Delsarte–Yudin and Cohn–Woo three-point bounds for 5 particles on the sphere S² with the Yukawa repulsion exp(−2.5r)/r

N = 5 classical particles lie on the unit sphere in ℝ³, and r is the chord between two. The energy E sums exp(−2.5r)/r over all 10 pairs, and E₀ is its minimum.

Bounds are rounded outwards (lower ones down, upper ones up). The percentages that pairs and triples leave or close come from the printed bounds.

Write exp(−2.5r)/r as f(t), with t = x·y = 1 − r²/2. The zonal polynomials of S² are P₁ = t, P₂ = (3t² − 1)/2, P₃ = (5t³ − 3t)/2, P₄ = (35t⁴ − 30t² + 3)/8, … By the addition theorem, each structure factor S_k = 1 + (2/5) Σ_pairs P_k(t) is a sum of squares. For h = Σ c_k P_k,
E = 12.5 c₀ − 2.5 h(1) + Σ_pairs (f − h) + 2.5 Σ_(k≥1) c_k S_k,
so E₀ ≥ 12.5 c₀ − 2.5 h(1) if h ≤ f and c₁, c₂, … ≥ 0.

Where should h touch f? The uniform moments are ⟨t^j⟩ = 0, 1/3, 0, … If S₁ to S_m vanished, a particle's 4 partners would have Σ t^j = 5⟨t^j⟩ − 1 = −1, 2/3, −1, … up to j = m. Rule m, the Gauss or Radau quadrature for these sums, puts w partners at each root t of a polynomial. As f's derivatives are nonnegative, its Hermite interpolant there is an h ≤ f. Each has c_k ≥ 0, and proves E₀ ≥ 2.5 Σ w f. The last column is the rule's own 1 + Σ w P_(m+1)(t), which no real configuration can make negative. All entries are calculated from the unrounded t and w.
m | polynomial | t (w) | f(t) | lower bound | S_(m+1)
1 | 4t + 1 | −1/4 (4) | 0.01214 | 0.1214 | −0.63
2 | (t + 1)(9t + 1) | −1 (0.63), −1/9 (3.38) | 0.003369, 0.01615 | 0.14150 | 0.93
At m = 3, 3t² + 6t + 1 has a root outside (−1, 1). Rule 2 has S₄ = 2.7, S₅ = −0.29, S₆ = 0.83, S₇ = 1.1, S₈ = 2.2. Imposing S_k ≥ 0 up to k = 14 gives 0.14206.

For an explicit h of degree 2, round the nodes to −1, −0.1, −0.1 (doubled where h is tangent). Calculated unrounded and shown to 6 decimals, f's divided differences are
order 0: 0.003369, 0.016534, 0.016534
order 1: 0.014628, 0.035384
order 2: 0.023062
h = 0.003369 + 0.014628(t + 1) + 0.023062(t + 1)(t + 0.1)
= 0.020303 + 0.039996t + 0.023062t²
= 0.02799 + 0.039996 P₁ + 0.015375 P₂.
Here f − h = (t + 1)(t + 0.1)² f⁽³⁾(ξ)/6 ≥ 0, h(1) = 0.083361 and E₀ ≥ 0.1414.

Could real particles follow rule 2? Call its shells A, B. The polynomials ℓ_a = Σ ℓ_ak P_k that are 1 on shell a and 0 on the others are −0.125 − 1.125 P₁, 1.125 + 1.125 P₁. Sums of their products would be uniform averages, so a pair in shell c, at t, would carry 5 Σ ℓ_ak ℓ_bk P_k(t)/n_k − ℓ_a(1)δ_bc − ℓ_b(1)δ_ac triangles with the other sides a and b, where n_k = 1, 3 counts harmonics. The table uses the unrounded t and ℓ.
ab on c | Gram determinant | count
AA on A | −4 | 0.469
AB on A | −1.235 | −0.844
BB on A | −0.049 | 4.219
AA on B | −1.235 | −0.156
AB on B | −0.049 | 0.781
BB on B | 0.96 | 1.594
The count is negative for AB on A and AA on B. The count is positive, although a negative determinant forbids the triangle, for AA on A, BB on A and AB on B.

For three distinct particles x, y, z let u = x·y, v = x·z, p = y·z − uv and q = (1 − u²)(1 − v²). The zonal polynomials of the azimuths about x become Q₀ = 1, Q₁ = p, Q₂ = 2p² − q, Q₃ = 4p³ − 3pq, Q₄ = 8p⁴ − 8p²q + q², Q₅ = 16p⁵ − 20p³q + 5pq², … Averaged over triples, M_k[i, j] = 3⟨u^i v^j Q_k⟩ + ⟨u^(i+j) (1 − u²)^k⟩ is positive semidefinite, by the same addition theorem, and the Gram determinant requires q ≥ p². A semidefinite program adds this up to total degree D, and interval arithmetic verifies its bound.
D | moments | nearest shells t (w) with w > 0.06, uncertified | lower bound | seconds
4 | 10 | −1 (0.6), −0.44 (0.8), −0.04 (2.7) | 0.14659 | 0.1
6 | 22 | −1 (0.5), −0.61 (0.7), −0.08 (2.2), 0.07 (0.6) | 0.149369 | 0.2
8 | 40 | −1 (0.4), −0.5 (1.2), 0 (2.4) | 0.149817031 | 1.0

The best of 1000 numerical descents has, numerically, the point group D3h and 2 kinds of site (3 + 2). Its pairs lie at t = −1 (×1), −1/2 (×3), 0 (×6), where f = 0.003369, 0.007601, 0.02061. Its verified energy gives 0.149817031 ≤ E₀ ≤ 0.149817035. Pairs alone leave 5.2% of the upper bound. Triples close 58.4% of that at D = 4, 94.2% at D = 6 and over 99.9% at D = 8, leaving under 10⁻⁵%.

At D = 6 the gain over pairs (uncertified) falls to 88% without q ≥ p², 94% without M₀, 28% without M₁ and 35% without M₂. It stays above 95% without M₃. At D = 8, no pair's slack can exceed the gap, so interval bounds on it show that a ground state has every r in [1.413, 1.415], [1.731, 1.733] or [1.999, 2].